A correlation in the Ising ferromagnet in a field on the Cairo pentagonal lattice

The infinite Cairo pentagonal lattice has sites A to F in each cell (x,y). The bonds are A–B, A–C, A–E(0,−1), B–C(1,0), B–D, B–F(0,−1), C–E, D–E, D–F, E–F(−1,0) and their translates, where a bare letter means cell 0. Each site has a spin + or −, and δᵢⱼ is 1 for equal spins and 0 otherwise, while uᵢ is 1 for + and 0 for −. The Boltzmann weight has a factor (4/3)^δᵢⱼ for each bond and (4/3)^uᵢ for each site. Up to a shift of the energy's zero, that is H = −ΣJσᵢσⱼ − hΣσᵢ with βJ = 0.144 and βh = 0.144. Bound ⟨δᵢⱼ⟩ on sites A and B, averaged over the lattice's symmetries, in any periodic Gibbs state.

Bounds are rounded outwards (lower ones down, upper ones up), and the gaps between them come from the printed numbers.

Averaging over lattice symmetries keeps a state Gibbs. In a Gibbs state any finite set of free sites has Boltzmann probabilities given its boundary (the Dobrushin–Lanford–Ruelle equations), but the boundary's distribution is unknown. So any quantity's average lies between its least and greatest conditional mean, and terms that average to zero by symmetry may be added to it first. The tables give these conditional means, with one boundary state for each distinct row of means, and in each ⟨X⟩ is the wanted average.

Let site 0 = A be free, with the boundary 1 = B, 2 = C, 3 = E(0,−1). Take X = (δ₀₁ + δ₀₃)/2, Y = u₀ and V = u₂. By symmetry ⟨Y⟩ = ⟨V⟩.
boundary | odds +:− | X | Y | V | X + (2/15)(Y − V)
+++ | 256:81 | 256/337 | 256/337 | 1 | 1226/1685
++− | 16:9 | 1/2 | 16/25 | 1 | 0.452
+−+ | 16:9 | 16/25 | 16/25 | 0 | 0.725
+−− | 1:1 | 1/2 | 1/2 | 0 | 0.567
−+− | 1:1 | 1/2 | 1/2 | 1 | 0.433
−−− | 9:16 | 16/25 | 9/25 | 0 | 0.688
X is least at ++−, +−− and −+−, so ⟨X⟩ ≥ 1/2. X + (2/15)(Y − V) is greatest at +++, so ⟨X⟩ ≤ 1226/1685.

Let sites 0 = A and 1 = B be free, with the boundary 2 = C, 3 = E(0,−1), 4 = C(1,0), 5 = D, 6 = F(0,−1). Take X = δ₀₁, Y = (δ₀₃ + δ₁₄ + δ₁₅ + δ₁₆)/4, V = u₀ and W = u₂. By symmetry ⟨X⟩ = ⟨Y⟩ and ⟨V⟩ = ⟨W⟩.
boundary | odds ++:+−:−+:−− | X | Y | V | W | X − (11/40)(X − Y) − (1/202)(V − W) | X + (4/11)(X − Y) + (1/25)(V − W)
+++++ | 16384:3888:5184:2187 | 0.672 | 0.769 | 0.733 | 1 | 0.700 | 0.6260
++++− | 1024:432:324:243 | 181/289 | 0.5965 | 208/289 | 1 | 0.619 | 0.6259
+++−− | 256:192:81:108 | 4/7 | 0.544 | 64/91 | 1 | 0.565 | 0.570
++−−− | 768:1024:243:576 | 192/373 | 0.631 | 256/373 | 1 | 0.548 | 0.460
+−+++ | 1024:243:576:243 | 181/298 | 0.673 | 181/298 | 1 | 0.627 | 0.568
+−++− | 64:27:36:27 | 13/22 | 317/616 | 13/22 | 1 | 0.572 | 0.602
+−+−− | 16:12:9:12 | 4/7 | 47/98 | 4/7 | 1 | 0.548 | 0.588
+−−−− | 48:64:27:64 | 16/29 | 475/812 | 16/29 | 1 | 0.563 | 0.522
−++++ | 1024:243:576:243 | 181/298 | 0.727 | 181/298 | 0 | 0.637 | 0.588
−+++− | 64:27:36:27 | 13/22 | 345/616 | 13/22 | 0 | 0.580 | 0.6258
−++−− | 16:12:9:12 | 4/7 | 101/196 | 4/7 | 0 | 0.553 | 0.615
−+−−− | 48:64:27:64 | 16/29 | 124/203 | 16/29 | 0 | 0.565 | 0.552
−−+++ | 1024:243:1024:432 | 208/389 | 0.698 | 181/389 | 0 | 0.577 | 0.494
−−++− | 64:27:64:48 | 16/29 | 443/812 | 13/29 | 0 | 0.5478 | 0.572
−−+−− | 12:9:12:16 | 4/7 | 51/98 | 3/7 | 0 | 0.555 | 0.607
−−−−− | 27:36:27:64 | 13/22 | 391/616 | 9/22 | 0 | 0.601 | 0.591
X − (11/40)(X − Y) − (1/202)(V − W) is least at −−++−, so ⟨X⟩ ≥ 0.5478. X + (4/11)(X − Y) + (1/25)(V − W) is greatest at +++++, so ⟨X⟩ ≤ 0.6260.

Let sites 0 = A, 1 = B and 2 = C(1,0) be free, with the boundary 3 = C, 4 = E(0,−1), 5 = D, 6 = F(0,−1), 7 = A(1,0), 8 = E(1,0). Take X = (δ₀₁ + δ₁₂)/2, Y = (δ₀₄ + δ₁₅ + δ₁₆ + δ₂₈)/4, V = (u₀ + u₂)/2 and W = (u₃ + u₅ + u₆ + u₇)/4. By symmetry ⟨X⟩ = ⟨Y⟩ and ⟨V⟩ = ⟨W⟩.
boundary | X | Y | V | W | X − (1/6)(X − Y) + (1/21)(V − W) | X + (7/20)(X − Y) + (1/17)(V − W)
++++++ | 0.660 | 0.740 | 0.730 | 1 | 0.660 | 0.616
+++++− | 0.628 | 0.649 | 0.665 | 1 | 0.616 | 0.601
++++−+ | 0.628 | 0.700 | 0.665 | 3/4 | 0.636 | 0.598
++++−− | 0.5933 | 0.6757 | 0.5933 | 3/4 | 0.600 | 0.555
+++−++ | 0.61066 | 0.60752 | 0.71504 | 3/4 | 0.608 | 0.610
+++−+− | 0.594 | 0.532 | 0.649 | 3/4 | 0.579 | 0.610
+++−−+ | 0.5944 | 0.5746 | 0.6491 | 1/2 | 0.598 | 0.610
+++−−− | 0.5766 | 0.5670 | 0.5766 | 1/2 | 0.579 | 0.584
++−−++ | 0.5543 | 0.6060 | 0.6982 | 1/2 | 0.572 | 0.548
++−−+− | 0.556 | 0.549 | 0.631 | 1/2 | 0.561 | 0.566
++−−−+ | 0.5561 | 0.5816 | 0.6307 | 1/4 | 0.578 | 0.570
++−−−− | 0.558 | 0.594 | 0.558 | 1/4 | 0.579 | 0.564
+−+++− | 149/248 | 0.560 | 149/248 | 1 | 0.575 | 0.592
+−++−+ | 149/248 | 0.610 | 149/248 | 3/4 | 0.595 | 0.589
+−++−− | 57/100 | 0.587 | 0.528 | 3/4 | 0.562 | 0.551
+−+−+− | 88/151 | 277/604 | 88/151 | 3/4 | 0.554 | 0.616
+−+−−+ | 88/151 | 1/2 | 88/151 | 1/2 | 0.573 | 0.6166
+−+−−− | 57/100 | 99/200 | 51/100 | 1/2 | 0.558 | 0.597
+−−−+− | 112/199 | 0.494 | 112/199 | 1/2 | 0.554 | 0.591
+−−−−+ | 112/199 | 0.526 | 112/199 | 1/4 | 0.572 | 0.594
+−−−−− | 57/100 | 0.541 | 49/100 | 1/4 | 0.577 | 0.594
−+++−+ | 149/248 | 0.6604 | 149/248 | 1/2 | 0.616 | 0.586
−+++−− | 57/100 | 0.6366 | 0.5285 | 1/2 | 0.582 | 0.548
−++−−+ | 88/151 | 327/604 | 88/151 | 1/4 | 0.592 | 0.61684
−++−−− | 57/100 | 107/200 | 51/100 | 1/4 | 0.577 | 0.598
−+−−−+ | 112/199 | 0.557 | 112/199 | 0 | 0.589 | 0.598
−+−−−− | 57/100 | 0.5707 | 49/100 | 0 | 0.593 | 0.599
−−++−− | 464/853 | 0.615 | 389/853 | 1/2 | 0.5537 | 0.517
−−+−−− | 112/199 | 423/796 | 87/199 | 1/4 | 0.566 | 0.585
−−−−−− | 88/151 | 0.587 | 63/151 | 0 | 0.603 | 0.606
X − (1/6)(X − Y) + (1/21)(V − W) is least at −−++−−, so ⟨X⟩ ≥ 0.5537. X + (7/20)(X − Y) + (1/17)(V − W) is greatest at −++−−+, so ⟨X⟩ ≤ 0.6169.

Using every such identity gives a linear program for the boundary states' probabilities. Each row below adds one set of free sites, which replaces any that it contains. Gaps are relative to |⟨δᵢⱼ⟩ − 1/2|, the distance from random states, which is 0.0942 at the last row's midpoint.
region added | unknowns | ⟨δᵢⱼ⟩ ≥ | ⟨δᵢⱼ⟩ ≤ | gap | time
each single site | 12 | 0.550 | 0.713 | 173% | <0.01 s
A, C | 13 | 0.556 | 0.672 | 123% | <0.01 s
A, B | 39 | 0.580 | 0.615 | 37% | 0.01 s
A, B, C(1,0) | 43 | 0.584 | 0.614 | 32% | <0.01 s
A, B, D | 107 | 0.5908 | 0.5990 | 8.7% | 0.03 s
F(−1,−1), B(−1,0), A, C | 100 | 0.5915 | 0.5974 | 6.3% | 0.02 s
F(−1,−1), E(0,−1), B(−1,0), A, C | 108 | 0.5920 | 0.5970 | 5.3% | 0.02 s
D(0,−1), F(0,−1), A, B, A(1,0), C(1,0) | 200 | 0.5930 | 0.5958 | 3.0% | 0.1 s
A, C, D, E, F, A(0,1), B(0,1) | 256 | 0.59379 | 0.59453 | 0.79% | 0.3 s
D(0,−1), F(0,−1), C(1,−1), E(1,−1), A, B, A(1,0), C(1,0) | 392 | 0.59383 | 0.59453 | 0.74% | 1 s

In row 8, the range is [0.5680, 0.6314] from one region and its own symmetries alone, [0.5855, 0.6064] with identities between single sites and [0.5930, 0.5958] with those between pairs. With the weight (4/3)^(δᵢⱼ) changed to w^(δᵢⱼ), row 8 gives [0.5367, 0.5369] at w = 11/10, [0.5616, 0.5624] at w = 6/5, [0.6717, 0.6829] at w = 5/3 and [0.8746, 0.8817] at w = 5/2.